Weighted clusters for a compass-type model on the J₁–J₂–J₃ square lattice, K = (−1, −0.4, −0.3)

Spins 1/2 with Pauli matrices σ = (X, Y, Z) sit on the infinite J₁–J₂–J₃ square lattice. Its 2D cell has one site (A), and A(1,0) is A shifted by (1,0) cells. Each cell's six bonds form three symmetry classes:
class 1, K₁ = −1: x-bonds A–A(1,0), A–A(0,1) (first neighbours, making a connected net)
class 2, K₂ = −0.4: x-bonds A–A(1,1), A–A(1,−1) (second neighbours, making separate nets)
class 3, K₃ = −0.3: y-bonds A–A(2,0), A–A(0,2) (third neighbours, making separate nets)
H = Σ K σᵞᵢσᵞⱼ counts each bond once. Here γ is the bond's own axis. Bound the ground-state energy per site, e.

Bounds are rounded outwards (lower ones down, upper ones up). Gaps and percentages come from the printed numbers.

Let k₁, k₂, k₃ be the means of ⟨σᵞσᵞ⟩ over each class. Then e = −2k₁ − 0.8 k₂ − 0.6 k₃. A site's half of its bonds splits by axis into anticommuting sums, with norms (2.8, 0.6) at A. Their squares add, so e ≥ −√(2.8² + 0.6²) ≥ −2.8636.

Any state bounds e from above. These repeat a unit along the given cell vectors, perhaps with commuting or disjoint gates on top, so that interval arithmetic can evaluate them on the infinite lattice.
optimized unit | repeated by | e ≤
one unentangled spin | (1,0) (0,1) | −2.8 + 10⁻⁶
one spin with 6 commuting gates exp(−iθSᶻSᶻ), one a bond, in local axes | (1,0) (0,1) | −2.8080
one 16-site cluster | (4,0) (1,4) | −2.8040
one 15-site cluster joined by three 4-site and one 3-site gate | (4,1) (1,4) | −2.8045

For Anderson's cluster bound, spread one cell's total couplings, −2 for k₁, −0.8 for k₂ and −0.6 for k₃, over the matching terms in a cluster, to make an operator W. Averaged over its symmetry copies, ⟨W⟩ = e in the ground state, so e ≥ λ for its lowest eigenvalue λ. The weights can be tuned, and other terms added with weights that cancel over equivalent places, since neither changes that average. These are five of 38 clusters tried with tuned weights, each the best trade-off of bound and simplicity in its size range, except III, picked as a weaker contrast:
I, a triangle with three of its 18 neighbours: A, A(1,0), A(0,−1), A(1,−1), A(1,1), A(−1,−1)
II, a class-2 bond with six of its 16 neighbours: A, A(1,1), A(1,0), A(0,1), A(−1,0), A(0,−1), A(2,1), A(1,2)
III, a square with two of its 24 neighbours and two further sites: A, A(1,0), A(1,2), A(0,2), A(0,1), A(1,1), A(−2,1), A(3,1)
IV, a class-2 bond with eight of its 16 neighbours: A, A(1,1), A(1,0), A(0,1), A(−1,−1), A(2,2), A(−1,0), A(0,−1), A(2,1), A(1,2)
V, a class-2 bond with twelve of its 16 neighbours: A, A(1,1), A(1,0), A(0,1), A(−1,−1), A(2,2), A(−1,0), A(0,−1), A(2,1), A(1,2), A(2,0), A(1,−1), A(−1,1), A(0,2)

The table has certified lower bounds on e, with the number of free weights in brackets. The gap is from a row's best bound to the best trial state's energy, relative to that energy's magnitude, 2.8080.
cluster | sites | bonds by class | equal weights | tuned weights | added pair terms | added four-site terms | gap | seconds
I | 6 | 6+4+2 | −2.8647 | −2.8172 (4) | −2.8172 (12) | −2.8172 (30) | 0.33% | 0.4
II | 8 | 8+8+4 | −2.8363 | −2.8171 (4) | −2.8171 (12) | −2.8171 (54) | 0.32% | 2
III | 8 | 7+4+4 | −2.8330 | −2.8327 (3) | −2.8327 (12) | −2.8327 (18) | 0.88% | 0.9
IV | 10 | 12+10+4 | −2.8424 | −2.8171 (6) | −2.8171 (24) | not run | 0.32% | 0.9
V | 14 | 20+16+12 | −2.8201 | −2.8162 (12) | −2.8162 (60) | not run | 0.29% | 16
On V, tuned weights close 32% of the gap from −2.8201 and added pair terms none. The 6 sites of I beat the 8 of III by 0.0155.

Number the sites of I from 1 to 6. Each row's terms share its weight evenly.
for | terms | equal weight | mean in a ground state of that W | tuned weight
k₁ | 1–2, 1–3 | −2/3 | 1.000 | 1.742
k₁ | 2–4, 3–4 | −2/3 | 0.955 | −3.594
k₁ | 2–5, 3–6 | −2/3 | 0.976 | −0.148
k₂ | 1–4 | −0.2 | 0.955 | −1.63
k₂ | 1–5, 1–6 | −0.4 | 0.976 | −0.148
k₂ | 2–3 | −0.2 | 1.000 | 0.978
k₃ | 4–5, 4–6 | −0.6 | 0.217 | −0.6
Equal weights let k₁ be 0.955 on 2–4 but 1.000 on the equivalent 1–2. Tuning gives these two terms the weights −1.8 and 0.87, and both means become 0.993 in a mixture of the tuned W's lowest states. With these rounded weights, interval Cholesky factorization proves W ≥ −2.8177, so e ≥ −2.8177. The table's −2.8172 comes from a separate certificate, with the weights tuned to seven decimals.

The best lower bound is the table's entry for V with tuned weights, whose certificate isn't printed. So −2.8162 ≤ e ≤ −2.8080, which is 0.0080 to 0.0162 below the unentangled state's −2.8. Diagonalizing 16 sites with periods (3,2) (2,−4) gives an uncertified −2.8084.
uncertified mean | optimum of cluster V | best trial state | difference × coefficient in e
k₁ | 0.9941 | 0.9971 | −0.0060
k₂ | 0.9941 | 0.9971 | −0.0024
k₃ | 0.0543 | 0.0267 | 0.0166
The last column adds up to 0.0082, which is cluster V's gap.

Retuning cluster II, without added terms, at other values of K₂ gives these bounds, beside its uncertified means:
K₂ | e ≥ | k₁ | k₂ | k₃
−1 | −4.0118 | 1.00 | 1.00 | 0.04
−0.8 | −3.6131 | 1.00 | 1.00 | 0.04
−0.6 | −3.2148 | 1.00 | 1.00 | 0.05
−0.2 | −2.4201 | 0.99 | 0.99 | 0.07
0 | −2.0246 | 0.99 | 0.99 | 0.09
0.4 | −1.2660 | 0.85 | 0.77 | 0.32
Used as a trial state at another K₂, the original ground state has energy e + (2k₂)(K₂ + 0.4), which can't be below that row's bound. Since e ≤ −2.8080, K₂ = 0 gives k₂ ≥ (−2.0246 + 2.8080)/0.8 ≥ 0.979.